An electron and a repulsive charge in a spherical cavity: hypervirial bounds

In effective atomic units, H = −½∇² + 1/r acts in the 3D continuum region r < 1, with ψ = 0 at r = 1. Use moments of the density to locate E, the lowest level with ℓ = 0, and its force on the wall at r = R = 1, meaning −∂E/∂R at fixed potential. Levels are counted within that sector.

Bounds, including intermediate ones, are rounded outwards (lower ones down, upper ones up), and the e at which the search starts is rounded down. Gaps come from the printed numbers.

With r = x and e = 2E, u = r × (radial function) obeys −u″ + Qu = eu, where Q = 2/x. Let ∫u² dx = 1 and w = u′(1)². For g(0) = 0, the commutator with g∂ + ∂g gives ⟨Dg⟩ = g(1)w, where Dg = ½g‴ + 2(e − Q)g′ − Q′g. So
  g = x: w = 2e − 2⟨1/x⟩
  g = x²: w = 4e⟨x⟩ − 6
  g = x³: w = 6e⟨x²⟩ + 3 − 10⟨x⟩
  g = x⁴: w = 8e⟨x³⟩ + 12⟨x⟩ − 14⟨x²⟩
  g = x⁵: w = 10e⟨x⁴⟩ + 30⟨x²⟩ − 18⟨x³⟩
  g = x⁶: w = 12e⟨x⁵⟩ + 60⟨x³⟩ − 22⟨x⁴⟩
  g = x⁷: w = 14e⟨x⁶⟩ + 105⟨x⁴⟩ − 26⟨x⁵⟩
  g = x⁸: w = 16e⟨x⁷⟩ + 168⟨x⁵⟩ − 30⟨x⁶⟩
If Dg > 0 inside and g(1) ≤ 0, the two sides have opposite signs, so no level has that e. Dg is linear in e, so checking two energies excludes all between. The windows below are placed knowing the levels, from local-energy bounds.

Since 1/r ≥ 1, and the lowest level without it is at least 4.934, E ≥ 5.934. The search therefore starts at e = 11.

g = −5x² − 8x³ + 72x⁵ − 91x⁶ + 32x⁷ has g(1) = 0 and
  x·Dg = e(−20x² − 48x³ + 720x⁵ − 1092x⁶ + 448x⁷) + 6x + 80x² + 2160x³ − 6756x⁴ + 5362x⁵ − 832x⁶.
At e = 11 that is 6x − 140x² + 1632x³ − 6756x⁴ + 13282x⁵ − 12844x⁶ + 4928x⁷, which stays above 0.26x on 0 < x < 1, coming closest near x = 0.73.
At e = 12 that is 6x − 160x² + 1584x³ − 6756x⁴ + 14002x⁵ − 13936x⁶ + 5376x⁷, which stays above 0.33x on 0 < x < 1, coming closest near x = 0.09.
This excludes 11 ≤ e ≤ 12.

g = −6x² − 5x³ − 14x⁴ + 118x⁵ − 158x⁶ + 76x⁷ − 11x⁸ has g(1) = 0 and
  x·Dg = e(−24x² − 30x³ − 112x⁴ + 1180x⁵ − 1896x⁶ + 1064x⁷ − 176x⁸) + 21x − 118x² + 3736x³ − 11604x⁴ + 11456x⁵ − 3824x⁶ + 330x⁷.
At e = 12 that is 21x − 406x² + 3376x³ − 12948x⁴ + 25616x⁵ − 26576x⁶ + 13098x⁷ − 2112x⁸, which stays above 0.64x on 0 < x < 1, coming closest near x = 0.72.
At e = 12.5 that is 21x − 418x² + 3361x³ − 13004x⁴ + 26206x⁵ − 27524x⁶ + 13630x⁷ − 2200x⁸, which stays above 0.16x on 0 < x < 1, coming closest near x = 0.47.
This excludes 12 ≤ e ≤ 12.5.

g = −x − 17x² − 21x³ + 408x⁴ − 897x⁵ + 743x⁶ − 215x⁷ has g(1) = 0 and
  x·Dg = e(−2x − 68x² − 126x³ + 3264x⁴ − 8970x⁵ + 8916x⁶ − 3010x⁷) + 2 + 39x + 5106x² − 32622x³ + 60726x⁴ − 38921x⁵ + 5590x⁶.
At e = 22 that is 2 − 5x + 3610x² − 35394x³ + 132534x⁴ − 236261x⁵ + 201742x⁶ − 66220x⁷, which stays above 0.96 on 0 < x < 1, coming closest near x = 0.33.
At e = 29 that is 2 − 19x + 3134x² − 36276x³ + 155382x⁴ − 299051x⁵ + 264154x⁶ − 87290x⁷, which stays above 0.34 on 0 < x < 1, coming closest near x = 0.24.
This excludes 22 ≤ e ≤ 29.

Local-energy bounds show that the lowest level is the only one between e = 12.5 and 22, with the next Δ ≈ 31.0 higher. For each degree of g, linear programs extend chains of excluded windows inwards from those two values until the steps become small, each aimed part of the way to the known level and checked exactly. On what is left, any g with g(1) = 1 puts w between the extremes of Dg.
degree | new windows | e ≥ | e ≤ | gap/Δ | w ≥ | w ≤ | seconds
4 | 0 | 12.5 | 22.0 | 0.31 | 7 | 40 | 0.06
6 | 12 | 12.5 | 17.9 | 0.17 | 16 | 31 | 0.2
8 | 14 | 13.2 | 14.8 | 0.052 | 20.0 | 25.1 | 0.4
10 | 20 | 14.02 | 14.57 | 0.018 | 22.7 | 24.7 | 0.5
12 | 9 | 14.19 | 14.57 | 0.012 | 23.3 | 24.7 | 0.4
14 | 11 | 14.31 | 14.56 | 0.0081 | 23.73 | 24.64 | 0.5
16 | 4 | 14.32 | 14.56 | 0.0077 | 23.77 | 24.62 | 0.4
The best of these give 7.16 ≤ E ≤ 7.28, and the force w/(2R³) = w/2 lies between 11.88 and 12.31.

The eigenfunction has e ≈ 14.55, ⟨1/x⟩ ≈ 2.252, ⟨x⟩ ≈ 0.5257 and ⟨x²⟩ ≈ 0.3076 (uncertified), so the first relation reads w ≈ 29.10 − 4.50 ≈ 24.6.